Two-electron density-matrix bounds for formamidine (H₂NCHNH) with its N1–C–N2–H4 dihedral at 90°, (8e, 7o)

The model geometry is C1, with these bond lengths in Å: C–N1 1.36; C–N2 1.26; N1–H1 1.01; N1–H2 1.00; C–H3 1.09; N2–H4 1.02. Angles: N2–C–N1 128°, H3–C–N1 114°, H1–N1–C 119°, H2–N1–C 121°, H4–N2–C 114°. Dihedrals: N2–C–N1–H1 −8°, H2–N1–C–N2 −172°, H4–N2–C–N1 2°, H3–C–N1–H1 174°. From there the two halves turn rigidly about C–N2, until the dihedral N1–C–N2–H4 is 90°. H is the Coulomb Hamiltonian of 8 electrons in the 7 natural orbitals of a singlet CASSCF/cc-pVDZ solution, with 8 inner orbitals kept full. This finite model is defined by its integrals in double precision, and its lower bounds say nothing about the continuum.

Orbitals (main atomic weights):
1: π(C–N1); N1 2p 81%, C 2p 16%
2: σ(C–N2); N2 2p 38%, C 2p 23%, N1 2p 10%
3: σ(N1–H2); N1 2p 39%, H2 1s 31%
4: mixed; N2 2p 61%, C 2p 20%
5: π*(C–N); C 2p 56%, N2 2p 23%
6: σ*(N1–H2); H2 1s 49%, N1 2p 17%, N1 2s 11%
7: σ*(C–N2); N2 2p 22%, C 2p 22%, C 2s 19%

The determinant Φ with occupations |2222000⟩ lies at −149.0288 hartree. E is H's lowest singlet eigenvalue, in millihartree (mEh) from there, and −E will be called the correlation energy. How closely does each positivity condition bound E, and what does it forbid?

Energy bounds are rounded outwards (lower ones down, upper ones up). The gaps and percentages that follow come from the printed numbers, and are rounded down where marked ≥.

⟨H⟩ is linear in the one- and two-electron density matrices (the moments), so its minimum under conditions that every state obeys is a lower bound, here certified in interval arithmetic. The minimizing moments are called the optimum. With annihilators a, occupations n = a†a and their total N, ⟨B†B⟩ ≥ 0 for any linear combination B of monomials aa (D), a†a† (Q) or a†a (G). For aaa (T1) or a†aa (T2), the three-electron terms cancel in ⟨B†B + BB†⟩ ≥ 0. The moments are spin-invariant, and obey the sum rules ⟨X(N − 8)⟩ = ⟨XS_z⟩ = 0 for X = 1 or a†a. So the 8 electrons form 10 singlet and 18 triplet pairs, and the 6 holes 6 and 9. The 665 distinct moments fill blocks of these sizes.
operators | size
D, Q, spin 0 | 28
D, Q, spin 1 | 21
G, spin 0 | 49
G, spin 1 | 49
T1, spin 1/2 | 112
T1, spin 3/2 | 35
T2, spin 1/2 | 343
T2, spin 3/2 | 147

H couples Φ by V = 148 mEh to a function with occupations |2220200⟩ that lies Δ = 930 above it, so those two alone reach about Δ/2 − √(V² + Δ²/4) = −23. Full CI (490 singlet functions) gives a state Ψ with the leading weights |2222000⟩ 0.958, |2220200⟩ 0.018, |2121101⟩ 0.0039, |2202020⟩ 0.0036, |2112011⟩ 0.0022, |2121110⟩ 0.0020 and occupations 1.995, 1.985, 1.982, 1.954, 0.051, 0.018, 0.016. Ψ proves E ≤ −72.5568 and is numerically exact, so a lower bound's gap to that is its own slack. Among cheaper upper bounds, CISD (91 functions) gives −70.2, CISDT (255 functions) gives −70.89 and CISDTQ (420 functions) gives −72.5376.

In the ladder, Pauli caps each spin orbital at one electron. An eigenvalue is the least value of a condition's mean square over B with coefficients of norm 1, and the last column has those below −10⁻⁵ of the next two conditions, at each optimum.
conditions | E ≥ | gap | gap over −E | seconds | eigenvalues
D | −6433 | 6360.4432 | 8766% | 0.2 | Q −3.0, G −12
D+Pauli | −4601 | 4528.4432 | 6241% | 0.3 | Q −1.0, G −6.0
DQ | −221.7 | 149.1432 | 206% | 0.3 | G −0.51, T1 −0.13
DG | −83.18 | 10.6232 | 15% | 0.5 | Q −0.025, T1 −0.021
DQG | −77.35 | 4.7932 | 6.6% | 0.6 | T1 −0.0037, T2 −0.0049
DQG+T1 | −73.672 | 1.1152 | 1.5% | 1.1 | T2 −0.0015
DQG+T2 | −72.6561 | 0.0993 | 0.14% | 6.8 | T1 −0.00001
DQG+T1+T2 | −72.6540 | 0.0972 | 0.13% | 9.0 | –

D alone lets orbital 3 [σ(N1–H2)] hold 3.80 electrons, and Pauli closes 29% of the D gap.

The D+Pauli optimum violates Q, for example on orbitals 1 [π(C–N1)] and 3 [σ(N1–H2)]. For B = a†₁↑a†₃↑, B†B = (1−n₁↑)(1−n₃↑) = 1 − n₁↑ − n₃↑ + n₁↑n₃↑ has the rounded mean 0.000 in Ψ, but −0.883 in that optimum. In all, Q closes 97% of the D+Pauli gap. Imposing this inequality alone gives E ≥ −4531, or 1.6% of the gain from Q. All of Q on these 2 orbitals gives E ≥ −4169, or 9.9% of that gain.

The DQ optimum violates G, for example on orbitals 3 [σ(N1–H2)], 4 [mixed], 5 [π*(C–N)] and 7 [σ*(C–N2)]. Take B₁ = a†₅↑a₄↑, B₂ = a†₄↓a₅↓ and B₃ = a†₃↑a₇↑.
rounded mean of | Ψ | DQ
B₁†B₁ = n₄↑(1−n₅↑) = n₄↑ − n₄↑n₅↑ | 0.974 | 0.919
B₂†B₂ = (1−n₄↓)n₅↓ = n₅↓ − n₄↓n₅↓ | 0.023 | 0.054
B₃†B₃ = (1−n₃↑)n₇↑ = n₇↑ − n₃↑n₇↑ | 0.003 | 0.042
B₁†B₂ = a†₄↑a₅↑a†₄↓a₅↓ = a†₄↑a†₄↓a₅↓a₅↑ | −0.134 | −0.239
B₁†B₃ = a†₄↑a₅↑a†₃↑a₇↑ = −a†₃↑a†₄↑a₇↑a₅↑ | −0.018 | −0.128
B₂†B₃ = a†₅↓a₄↓a†₃↑a₇↑ = −a†₃↑a†₅↓a₇↑a₄↓ | 0.004 | −0.003
For B = B₁ + 3B₂ + 2B₃, the last column gives ⟨B†B⟩ = 0.919 + 9×0.054 + 4×0.042 − 6×0.239 − 4×0.128 − 12×0.003 = −0.409, against 0.365 in Ψ. In all, G closes 97% of the DQ gap. Imposing this 3×3 block alone gives E ≥ −218.7, or 2.1% of the gain from G. All of G on these 4 orbitals gives E ≥ −209.0, or 8.8% of that gain.

The DG optimum violates Q, for example on orbitals 1 [π(C–N1)] and 5 [π*(C–N)]. Take B₁ = a†₅↑a†₅↓ and B₂ = a†₁↑a†₁↓.
rounded mean of | Ψ | DG
B₁†B₁ = (1−n₅↑)(1−n₅↓) = 1 − n₅↑ − n₅↓ + n₅↑n₅↓ | 0.970 | 0.964
B₂†B₂ = (1−n₁↑)(1−n₁↓) = 1 − n₁↑ − n₁↓ + n₁↑n₁↓ | 0.002 | 0.001
B₁†B₂ = a₅↓a₅↑a†₁↑a†₁↓ = a†₁↑a†₁↓a₅↓a₅↑ | −0.038 | −0.083
In the last column the cross term's size exceeds the Cauchy–Schwarz limit √(0.964×0.001) = 0.031. For B = B₁ + 8B₂, ⟨B†B⟩ = 0.964 + 64×0.001 − 16×0.083 = −0.300, against 0.490 in Ψ. In all, Q closes 55% of the DG gap. Imposing this 2×2 block alone gives E ≥ −82.60, or 9.9% of the gain from Q. All of Q on these 2 orbitals gives E ≥ −81.95, or 21% of that gain.

The DQG optimum violates T1, for example on orbitals 1 [π(C–N1)], 4 [mixed] and 5 [π*(C–N)]. Take B₁ = a₄↑a₁↓a₁↑ and B₂ = a₅↓a₅↑a₄↑ (braces are anticommutators).
rounded mean of | Ψ | DQG
{B₁†, B₁} = n₁↑n₁↓n₄↑ + (1−n₁↑)(1−n₁↓)(1−n₄↑) = 1 − n₁↑ − n₁↓ − n₄↑ + n₁↑n₁↓ + n₁↑n₄↑ + n₁↓n₄↑ | 0.9736 | 0.9707
{B₂†, B₂} = n₄↑n₅↑n₅↓ + (1−n₄↑)(1−n₅↑)(1−n₅↓) | 0.0020 | 0.0021
{B₁†, B₂} = [n₄↑ + (1−n₄↑)]a†₁↑a†₁↓a₅↓a₅↑ = a†₁↑a†₁↓a₅↓a₅↑ | −0.0380 | −0.0521
In the last column the cross term's size exceeds the Cauchy–Schwarz limit √(0.9707×0.0021) = 0.0451. For B = B₁ + 15B₂, ⟨B†B + BB†⟩ = 0.9707 + 225×0.0021 − 30×0.0521 = −0.1198, against 0.2836 in Ψ. In all, T1 closes 77% of the DQG gap. Imposing this 2×2 block alone gives E ≥ −77.33, or 0.5% of the gain from T1. All of T1 on these 3 orbitals gives E ≥ −77.31, or 1.1% of that gain.

The DQG optimum violates T2, for example on orbitals 2 [σ(C–N2)], 3 [σ(N1–H2)], 4 [mixed], 5 [π*(C–N)] and 6 [σ*(N1–H2)]. Take B₁ = a†₄↓a₃↓a₂↑ and B₂ = a†₅↓a₆↑a₃↓.
rounded mean of | Ψ | DQG
{B₁†, B₁} = n₂↑n₃↓(1−n₄↓) + (1−n₂↑)(1−n₃↓)n₄↓ = n₄↓ + n₂↑n₃↓ − n₂↑n₄↓ − n₃↓n₄↓ | 0.0220 | 0.0218
{B₂†, B₂} = n₃↓(1−n₅↓)n₆↑ + (1−n₃↓)n₅↓(1−n₆↑) | 0.0030 | 0.0000
{B₁†, B₂} = −[n₃↓ + (1−n₃↓)]a†₂↑a†₅↓a₆↑a₄↓ = −a†₂↑a†₅↓a₆↑a₄↓ | −0.0036 | −0.0039
In the last column B₂ has a mean square of about zero, which by Cauchy–Schwarz leaves no room for such a cross term. For B = B₁ + 4B₂, ⟨B†B + BB†⟩ = 0.0218 + 16×0.0000 − 8×0.0039 = −0.0094, against 0.0412 in Ψ. In all, T2 closes 98% of the DQG gap. Imposing this 2×2 block alone gains next to nothing. All of T2 on these 5 orbitals gives E ≥ −77.16, or 4.0% of the gain from T2.

T2 closes 91% of the DQG+T1 gap. Its eigenvalue −0.0015 at that optimum belongs to B = 0.41 n₄↑a₅↑ + 0.34 n₄↓a₅↑ − 0.31 n₁↓a₅↑ + 0.26 a†₃↑a₆↑a₁↑ − 0.25 n₁↑a₅↑ + …

The optima's moments, here and above, are uncertified. In this selection, n with no arrow counts both spins, and S is an orbital's spin.
rounded mean of | Ψ | DQG+T1+T2 | DQG+T1 | DQG | DQ
n₁ | 1.995 | 1.995 | 1.994 | 1.990 | 1.955
n₂ | 1.985 | 1.985 | 1.985 | 1.983 | 1.900
n₃ | 1.982 | 1.982 | 1.982 | 1.981 | 1.913
n₄ | 1.954 | 1.954 | 1.952 | 1.951 | 1.886
n₅ | 0.051 | 0.051 | 0.052 | 0.057 | 0.157
n₆ | 0.018 | 0.018 | 0.019 | 0.021 | 0.092
n₇ | 0.016 | 0.016 | 0.016 | 0.017 | 0.098
a†₅↑a†₅↓a₄↓a₄↑ | −0.134 | −0.134 | −0.135 | −0.136 | −0.239
a†₆↑a†₆↓a₃↓a₃↑ | −0.061 | −0.061 | −0.063 | −0.069 | −0.036
a†₅↑a†₅↓a₁↓a₁↑ | −0.038 | −0.038 | −0.040 | −0.052 | −0.113
S₄·S₅ | −0.005 | −0.005 | −0.005 | −0.005 | 0.000

So −72.6540 ≤ E ≤ −72.5568. CISD provably holds at least 70.2/77.35 ≥ 90.7% of the correlation energy by DQG, and 70.2/72.6540 ≥ 96.6% by DQG+T1+T2.